Density-matrix bounds for FNP as F–N–P bends, (5e, 4o)

The model geometry is Cs, with these bond lengths in Å: N–F 1.37; P–N 1.57. Angle: P–N–F 123°. From there the angle F–N–P is set to θ = 90°, 105°, 120°, 135°, 150°, 165° and 180°. At each point H is the Coulomb Hamiltonian of 5 electrons in the 4 natural orbitals of a ²A′ CASSCF/cc-pVDZ solution, with 13 inner orbitals (11 a′, 2 a″) kept full. This finite model is defined by its integrals in double precision, and its lower bounds say nothing about the continuum.

Orbitals at 120° (Cs labels; main atomic weights):
1 (a′): on N; N 2p 64%, N 2s 22%
2 (a″): π(P–N); N 2p 55%, P 3p 42%
3 (a′): on P; P 3p 87%
4 (a″): π*(P–N); P 3p 56%, N 2p 41%

E(θ) is H's lowest doublet eigenvalue, in millihartree (mEh) from −494.481 hartree. The correlation energy will mean its depth below Φ, the high-spin determinant of these orbitals with most weight in that state. How do the lower bounds hold up along this path, and what do they prove about its shape?

Energy bounds are rounded outwards (lower ones down, upper ones up). The gaps and percentages that follow come from the printed numbers, and are rounded up where marked ≤.

⟨H⟩ is linear in the one- and two-electron density matrices (the moments), so its minimum under conditions that every state obeys is a lower bound, here certified in interval arithmetic. The minimizing moments are called the optimum. With annihilators a, occupations n = a†a and their total N, ⟨B†B⟩ ≥ 0 for any linear combination B of monomials aa (D), a†a† (Q) or a†a (G). For aaa (T1) or a†aa (T2), the three-electron terms cancel in ⟨B†B + BB†⟩ ≥ 0. With S_z = S = 1/2, the sum rules are ⟨X(N↑ − 3)⟩ = ⟨X(N↓ − 2)⟩ = ⟨XS₊⟩ = 0 for X = 1 or a†a.

Full CI gives the trial state Ψ (²A′), which is numerically exact, so the gaps below are the lower bounds' own slack.
θ | natural occupations | weight of Φ | correlation energy | E ≤
90° | 1.99 1.86 1.00 0.15 | 0.92 | 43.9 | −17.751
105° | 1.99 1.86 1.00 0.14 | 0.92 | 43.4 | −41.801
120° | 1.98 1.87 1.01 0.13 | 0.93 | 46.1 | −46.375
135° | 1.98 1.88 1.02 0.12 | 0.93 | 49.8 | −39.461
150° | 1.97 1.89 1.03 0.11 | 0.93 | 52.2 | −25.143
165° | 1.97 1.89 1.03 0.11 | 0.93 | 52.9 | −8.521
180° | 1.97 1.89 1.03 0.11 | 0.93 | 53.0 | −0.024

Lower bounds, with each gap as a share of the correlation energy:
θ | DQ | DQG | DQG+T1 | DQG+T1+T2
90° | −18.823 (2.4%) | −17.752 (≤ 0.0023%) | −17.752 (≤ 0.0023%) | −17.752 (≤ 0.0023%)
105° | −49.15 (17%) | −41.811 (0.023%) | −41.802 (≤ 0.0024%) | −41.802 (≤ 0.0024%)
120° | −98.1 (112%) | −46.994 (1.3%) | −46.376 (≤ 0.0022%) | −46.376 (≤ 0.0022%)
135° | −103.1 (128%) | −40.762 (2.6%) | −39.462 (≤ 0.0021%) | −39.462 (≤ 0.0021%)
150° | −94.7 (133%) | −26.922 (3.4%) | −25.144 (≤ 0.0020%) | −25.144 (≤ 0.0020%)
165° | −80.5 (136%) | −10.471 (3.7%) | −8.522 (≤ 0.0019%) | −8.522 (≤ 0.0019%)
180° | −72.5 (137%) | −1.974 (3.7%) | −0.076 (0.098%) | −0.025 (≤ 0.0019%)
mean seconds | 0.04 | 0.09 | 0.1 | 0.3

Next is the DQG optimum, uncertified. An eigenvalue is the least value of a condition's mean square over B with coefficients of norm 1 (– if above −10⁻⁵). Points where its gap is at most 0.002 mEh are left out.
θ | DQG gap | largest difference from Ψ's occupations | T1 eigenvalue | T2 eigenvalue | gap closed by T1
105° | 0.010 | 0.0001 | −0.00015 | −0.00017 | 90%
120° | 0.619 | 0.0027 | −0.0022 | −0.0027 | 99.8%
135° | 1.301 | 0.0056 | −0.0037 | −0.0045 | 99.9%
150° | 1.779 | 0.0079 | −0.0046 | −0.0053 | 99.9%
165° | 1.950 | 0.0086 | −0.0048 | −0.0055 | 99.9%
180° | 1.950 | 0.0086 | −0.0048 | −0.0054 | 97%

At 120°, Ψ has the leading weights |2210⟩ 0.928, |2012⟩ 0.054, |1121⟩ 0.011 (digits are occupations of that point's natural orbitals, in order). The DQG optimum violates T1, for example on orbitals 1 [on N], 2 [π(P–N)], 3 [on P] and 4 [π*(P–N)]. Take B₁ = a₂↓a₂↑a₁↓, B₂ = a₄↑a₃↓a₂↓ and B₃ = a₄↓a₃↓a₂↑ (braces are anticommutators).
rounded mean of | Ψ | DQG
{B₁†, B₁} = n₁↓n₂↑n₂↓ + (1−n₁↓)(1−n₂↑)(1−n₂↓) = 1 − n₁↓ − n₂↑ − n₂↓ + n₁↓n₂↑ + n₁↓n₂↓ + n₂↑n₂↓ | 0.9290 | 0.9276
{B₂†, B₂} = n₂↓n₃↓n₄↑ + (1−n₂↓)(1−n₃↓)(1−n₄↑) | 0.0079 | 0.0090
{B₃†, B₃} = n₂↑n₃↓n₄↓ + (1−n₂↑)(1−n₃↓)(1−n₄↓) | 0.0041 | 0.0042
{B₁†, B₂} = [n₂↓ + (1−n₂↓)]a†₁↓a†₂↑a₄↑a₃↓ = a†₁↓a†₂↑a₄↑a₃↓ | −0.0836 | −0.0927
{B₁†, B₃} = −[n₂↑ + (1−n₂↑)]a†₁↓a†₂↓a₄↓a₃↓ = −a†₁↓a†₂↓a₄↓a₃↓ | 0.0532 | 0.0629
{B₂†, B₃} = [n₃↓ + (1−n₃↓)]a†₂↓a†₄↑a₄↓a₂↑ = a†₂↓a†₄↑a₄↓a₂↑ | −0.0041 | −0.0048
For B = B₁ + 5B₂ − 5B₃, the last column gives ⟨B†B + BB†⟩ = 0.9276 + 25×0.0090 + 25×0.0042 − 10×0.0927 − 10×0.0629 + 50×0.0048 = −0.0584, against 0.0660 in Ψ. Alone, this 3×3 block gives E ≥ −46.729, closing 43% of the gap.

At 180°, Ψ has the leading weights |2210⟩ 0.933, |2012⟩ 0.039, |1121⟩ 0.026. The DQG optimum violates T1, for example on orbitals 1, 2 [π(P–N)] and 3, 4 [π*(P–N)]. Take B₁ = a₂↓a₂↑a₁↓ and B₂ = a₄↓a₃↓a₂↑.
rounded mean of | Ψ | DQG
{B₁†, B₁} = n₁↓n₂↑n₂↓ + (1−n₁↓)(1−n₂↑)(1−n₂↓) = 1 − n₁↓ − n₂↑ − n₂↓ + n₁↓n₂↑ + n₁↓n₂↓ + n₂↑n₂↓ | 0.9338 | 0.9285
{B₂†, B₂} = n₂↑n₃↓n₄↓ + (1−n₂↑)(1−n₃↓)(1−n₄↓) | 0.0094 | 0.0096
{B₁†, B₂} = −[n₂↑ + (1−n₂↑)]a†₁↓a†₂↓a₄↓a₃↓ = −a†₁↓a†₂↓a₄↓a₃↓ | −0.0920 | −0.1051
In the last column the cross term's size exceeds the Cauchy–Schwarz limit √(0.9285×0.0096) = 0.0944. For B = B₁ + 7B₂, ⟨B†B + BB†⟩ = 0.9285 + 49×0.0096 − 14×0.1051 = −0.0725, against 0.1064 in Ψ. Alone, this 2×2 block gives E ≥ −1.834, closing 7.2% of the gap.

One point's lower bound and another's upper bound enclose E(180°) − E(120°), which the trial energies put at 46.351.
conditions | at least | at most | width over that
DQG | −1.974 − (−46.375) = 44.401 | −0.024 − (−46.994) = 46.97 | 5.5%
DQG+T1 | −0.076 − (−46.375) = 46.299 | −0.024 − (−46.376) = 46.352 | 0.11%
DQG+T1+T2 | −0.025 − (−46.375) = 46.35 | −0.024 − (−46.376) = 46.352 | 0.0043%
DQG proves that 120° is the lowest of these points in this orbital space, whereas DQ cannot rule out 105°, 135°, 150°, 165° or 180°.